The order of the low levels of BHeH⁶⁺ (isosceles triangle with apex angle 120°, R = 1 bohr)

Two electrons move in the continuum around fixed nuclei: B and He are each a distance R from H, at an angle of 120°, where R = 1. In atomic units Ĥ = h₁ + h₂ + 1/r₁₂, with h = −∇²/2 − 5/r_B − 1/r_H − 2/r_He. Energies omit the nuclear repulsion, 2/1 + 5/1 + 10/1.732 ≈ 12.774. The point group is Cs, with B at (0.54, 0, 0), H at (−0.37, −0.40, 0) and He at (−1.18, 0.20, 0). Levels are numbered 1¹A′, 2¹A′, … in each sector. How much of their order can be proved?

Bounds are rounded outwards (lower ones down, upper ones up). Gaps come from the printed numbers.

The states of h below −2.06 are counted by the eigenvalues above 1 of its Birman–Schwinger kernel. Expanding that in 1518 Sturmians, with a bound on the rest, shows that eigenvalue number 19 is at most 0.974, so there are only 18: 13×a′ + 5×a″. Gaussian orbitals |i⟩ approximate those, and 6×a′ + 2×a″ more allow for correlation. Bounds on their residuals prove h ≥ Σ eᵢ|i⟩⟨i| − 2.06(1 − P), where P projects on all 26. These are the main ones used below, with their radius about the centre of charge, their mean inverse distance from each kind of centre (which shows where they sit) and their e:

orbital | √⟨r²⟩ | ⟨1/r_B⟩ | ⟨1/r_H⟩ | ⟨1/r_He⟩ | e
1a′ | 0.636 | 4.99 | 1.01 | 0.58 | −14.667
2a′ | 0.951 | 1.05 | 1.66 | 1.39 | −6.663
3a′ | 1.10 | 1.18 | 1.11 | 0.90 | −5.261
1a″ | 1.08 | 1.29 | 0.91 | 0.60 | −5.099
4a′ | 1.2 | 1.10 | 0.95 | 1.41 | −4.770
5a′ | 1.4 | 1.32 | 0.65 | 0.52 | −4.609

Without repulsion a configuration has its bare energy, the sum of its e. A state with an electron outside P is only known to lie above −14.667 − 2.06 = −16.727, a ceiling on every bound from these orbitals. Bazley's projection restores part of the repulsion: by Cauchy–Schwarz, 1/r₁₂ is at least the operator that is (Q r₁₂ Q)⁻¹ on a set Q of configurations and 0 elsewhere, so that replacement lowers every level. Here Q holds all 676 products, and the true Ĥ in the same space gives upper bounds (15 s). Each gap is relative to the level's distance below the one-electron ion at −14.665.

level | leading configuration (uncertified) | its bare energy | lower | upper | gap
1¹A′ | (1a′)² 98% | −14.667 − 14.667 = −29.334 | −26.660 | −26.352 | 2.6%
1³A′ | 1a′ 2a′ 97% | −14.667 − 6.663 = −21.330 | −20.467 | −20.453 | 0.24%
2¹A′ | 1a′ 2a′ 94% | −14.667 − 6.663 = −21.330 | −20.403 | −20.370 | 0.58%
2³A′ | 1a′ 3a′ 90% | −14.667 − 5.261 = −19.928 | −18.958 | −18.929 | 0.68%
3¹A′ | 1a′ 3a′ 88% | −14.667 − 5.261 = −19.928 | −18.878 | −18.818 | 1.4%
1³A″ | 1a′ 1a″ 97% | −14.667 − 5.099 = −19.766 | −18.694 | −18.660 | 0.85%
1¹A″ | 1a′ 1a″ 94% | −14.667 − 5.099 = −19.766 | −18.611 | −18.544 | 1.7%
3³A′ | 1a′ 4a′ 79% | −14.667 − 4.770 = −19.437 | −18.503 | −18.467 | 0.95%
4¹A′ | 1a′ 4a′ 83% | −14.667 − 4.770 = −19.437 | −18.401 | −18.321 | 2.2%
4³A′ | 1a′ 5a′ 86% | −14.667 − 4.609 = −19.276 | −18.293 | −18.264 | 0.81%
5¹A′ | 1a′ 5a′ 89% | −14.667 − 4.609 = −19.276 | −18.180 | −18.102 | 2.3%

The same calculation puts every other level at −17.464 or above, so exactly 6·1 + 5·3 = 21 states lie lower, counting each level's spin and spatial degeneracy. The proved order is 1¹A′ < 1³A′ < 2¹A′ < 2³A′ < 3¹A′ < 1³A″ < 1¹A″ < 3³A′ < 4¹A′ < 4³A′ < 5¹A′.

Separate Temple–Lehmann bounds with correlated Gaussians, listed only where they beat Bazley's and at least halve the gap, narrow 1¹A′ to [−26.3696267, −26.3695801], 1³A′ to [−20.455543, −20.454966] and 1³A″ to [−18.66777, −18.66664].

Where one configuration makes up at least half of both a triplet and a singlet of the same symmetry, the best of these enclosures test Hund's rule. The means are those of the pure configuration in each spin:

configuration | levels | ⟨r₁₂⟩ | ⟨1/r₁₂⟩ | singlet − triplet | lower level
1a′ 2a′ | 1³A′, 2¹A′ | 1.27, 1.25 | 0.925, 1.06 | [0.051966, 0.085543] | triplet
1a′ 3a′ | 2³A′, 3¹A′ | 1.16, 1.11 | 1.07, 1.23 | [0.051, 0.140] | triplet
1a′ 1a″ | 1³A″, 1¹A″ | 1.03, 0.977 | 1.17, 1.35 | [0.05564, 0.12377] | triplet
1a′ 4a′ | 3³A′, 4¹A′ | 1.37, 1.32 | 0.973, 1.13 | [0.066, 0.182] | triplet
1a′ 5a′ | 4³A′, 5¹A′ | 1.17, 1.14 | 1.02, 1.24 | [0.084, 0.191] | triplet